Casimir bounds for spins 1/2 on a 13-site fragment of the square lattice

All 13 sites have spin s = 1/2. H = Σ J Sᵢ·Sⱼ over 18 bonds:
J = 2 on 1–2, 1–4, 2–3, 3–6, 4–8, 6–7, 8–9, 9–12, 10–11, 10–13
J = 1 on 2–5, 4–5, 5–6, 5–9, 6–10, 7–11, 9–10, 12–13
Bound E₀, the lowest of its 8192 energies, by splitting H into solvable pieces.

Bounds, including those in the coupled state's steps, are rounded outwards (lower ones down, upper ones up). Gaps, the slack and its shares come from the printed numbers.

If H is a sum of pieces, E₀ is at least the sum of their lowest eigenvalues. S(A) sums the spins on the sites A, so S(A)² = Σ s(s+1) + 2Σ Sᵢ·Sⱼ. Two such spins of sizes a and b, coupled to c (written a ⊗ b → c), have S(A)·S(B) = [c(c+1) − a(a+1) − b(b+1)]/2. Images are under (2 4)(3 8)(6 9)(7 12)(11 13).

Minimizing each bond, E₀ ≥ −10×2×(1/2)×(1/2 + 1) − 8×(1/2)×(1/2 + 1) = −21. That would need S₅·S(2,4,6,9) = −4×0.75 = −3, below its minimum −1.5.

A star is a site with some of its neighbours. A linear program shares the couplings among stars:
  S₆·S(3,5,7,10) ≥ −(1/2)×(2 + 1) = −1.5; likewise S₉·S(5,8,10,12)
  S₂·S(1,3,5) ≥ −(1/2)×(3/2 + 1) = −1.25; likewise S₄·S(1,5,8)
  S₁·S(2,4) ≥ −(1/2)×(1 + 1) = −1
  S₃·S(2,6) ≥ −(1/2)×(1 + 1) = −1; likewise S₈·S(4,9)
  S₇·S(6,11) ≥ −(1/2)×(1 + 1) = −1; likewise S₁₂·S(9,13)
  2 S₁₀·S(11,13) ≥ −2×(1/2)×(1 + 1) = −2
Pairs in several pieces get their full J: 2×1 = 2 on 1–2, 2–3, 3–6, 6–7 (and pairs equivalent by symmetry). So E₀ ≥ −2×1.5 − 2×1.25 − 1 − 2×1 − 2×1 − 2 = −12.5. Bicliques such as S(1,5)·S(2,4) gain nothing.

Any state's mean energy bounds E₀ from above. A collinear state with 2, 4, 6, 9, 11, 13 down satisfies every bond and gives −10×0.5 − 8×0.25 = −7. In a coupled state Sᵢ acts as gᵢS(A) (projection theorem), with g = 1 at first. Joining A to B adds the energy K times the product S(A)·S(B), where K = Σ J gᵢgⱼ over the bonds between them:
  Align S(3,5,7) to 3/2: g = 1/3.
  Align S(11,13) to 1: g = 1/2.
  S(3,5,7) with S₆, 3/2 ⊗ 1/2 → 1: product (2 − 3.75 − 0.75)/2 = −1.25, K = 2×2×(1/3) + 1×(1/3) = 5/3, energy −25/12; g scales by (3.75 − 1.25)/2 = 5/4 and −1/4.
  S₁₀ with S(11,13), 1/2 ⊗ 1 → 1/2: product (0.75 − 0.75 − 2)/2 = −1, K = 2×2×(1/2) = 2, energy −2; g scales by (0.75 − 1)/0.75 = −1/3 and 4/3.
  S₉ with S(10,11,13), 1/2 ⊗ 1/2 → 1: product (2 − 0.75 − 0.75)/2 = 0.25, K = 1×(−1/3) = −1/3, energy −1/12; g scales by 1/2 and 1/2.
  S(9,10,11,13) with S₁₂, 1 ⊗ 1/2 → 1/2: product (0.75 − 2 − 0.75)/2 = −1, K = 2×(1/2) + 1×(1/3) = 4/3, energy −4/3; g scales by (2 − 1)/0.75 = 4/3 and −1/3.
  S₁ with S(3,5,6,7), 1/2 ⊗ 1 → 3/2: product (3.75 − 0.75 − 2)/2 = 0.5, K = 0, energy 0; g scales by (0.75 + 0.5)/3.75 = 1/3 and 2/3.
  S₄ with S(9…13), 1/2 ⊗ 1/2 → 1: product (2 − 0.75 − 0.75)/2 = 0.25, K = 0, energy 0; g scales by 1/2 and 1/2.
  S(4,9…13) with S₈, 1 ⊗ 1/2 → 1/2: product (0.75 − 2 − 0.75)/2 = −1, K = 2×(1/2) + 2×(1/3) = 5/3, energy −5/3; g scales by (2 − 1)/0.75 = 4/3 and −1/3.
  S₂ with S(4,8…13), 1/2 ⊗ 1/2 → 1: product (2 − 0.75 − 0.75)/2 = 0.25, K = 0, energy 0; g scales by 1/2 and 1/2.
  S(1,3,5,6,7) with S(2,4,8…13), 3/2 ⊗ 1 → 1/2: product (0.75 − 3.75 − 2)/2 = −2.5, K = 1147/972, energy < −2.950.
So E₀ ≤ −25/12 − 2 − 1/12 − 4/3 − 5/3 − 2.950 < −10.116, with S = 1/2.

method | certified E₀ | relative gap to −11.121
18 bonds | ≥ −21.000 | 89%
+ 59 stars | ≥ −12.500 | 12%
+ 6 bicliques | ≥ −12.500 | 12%
+ mixtures of S(A)², S(B)², S(A)·S(B) on pairs, ≤ 6 connected sites, stars or bicliques (0.4 s) | ≥ −12.500 | 12%
SDP, ⟨O†O⟩ ≥ 0 for O linear in the spins (43 moments, <0.1 s) | ≥ −21.001 | 89%
SDP, O quadratic (1138 moments, 2 s) | ≥ −11.206 | 0.76%
collinear | ≤ −7.000 | 37%
coupled | ≤ −10.116 | 9.0%
diagonalization (blocks ≤ 572, 0.2 s) | −11.122 to −11.121 | 0

Uncertified ⟨Sᵢ·Sⱼ⟩, averaged over images, in the ground state (coupled state in brackets): −0.430 (−0.347) on 1–2, −0.432 (−0.424) on 2–3, −0.315 (−0.289) on 2–5, −0.405 (−0.375) on 3–6, −0.280 (−0.285) on 5–6, −0.456 (−0.458) on 6–7, −0.200 (−0.057) on 6–10, −0.404 (−0.218) on 7–11, −0.457 (−0.500) on 10–11. The last split's slack, −11.121 + 12.5 = 1.379, divides among its pieces by how far their means in that state (from unrounded correlations) exceed their minima:
piece | mean | minimum | share with images
S₃·S(2,6) | −0.837 | −1 | 24%
S₆·S(3,5,7,10) | −1.341 | −1.5 | 23%
S₇·S(6,11) | −0.86 | −1 | 20%
2 S₁₀·S(11,13) | −1.83 | −2 | 12%
S₂·S(1,3,5) | −1.177 | −1.25 | 11%
S₁·S(2,4) | −0.86 | −1 | 10%

Diagonalization finds S = 1/2 for the ground state. It puts other total spins, led by 3/2, above −10.353, so at least 0.768 higher.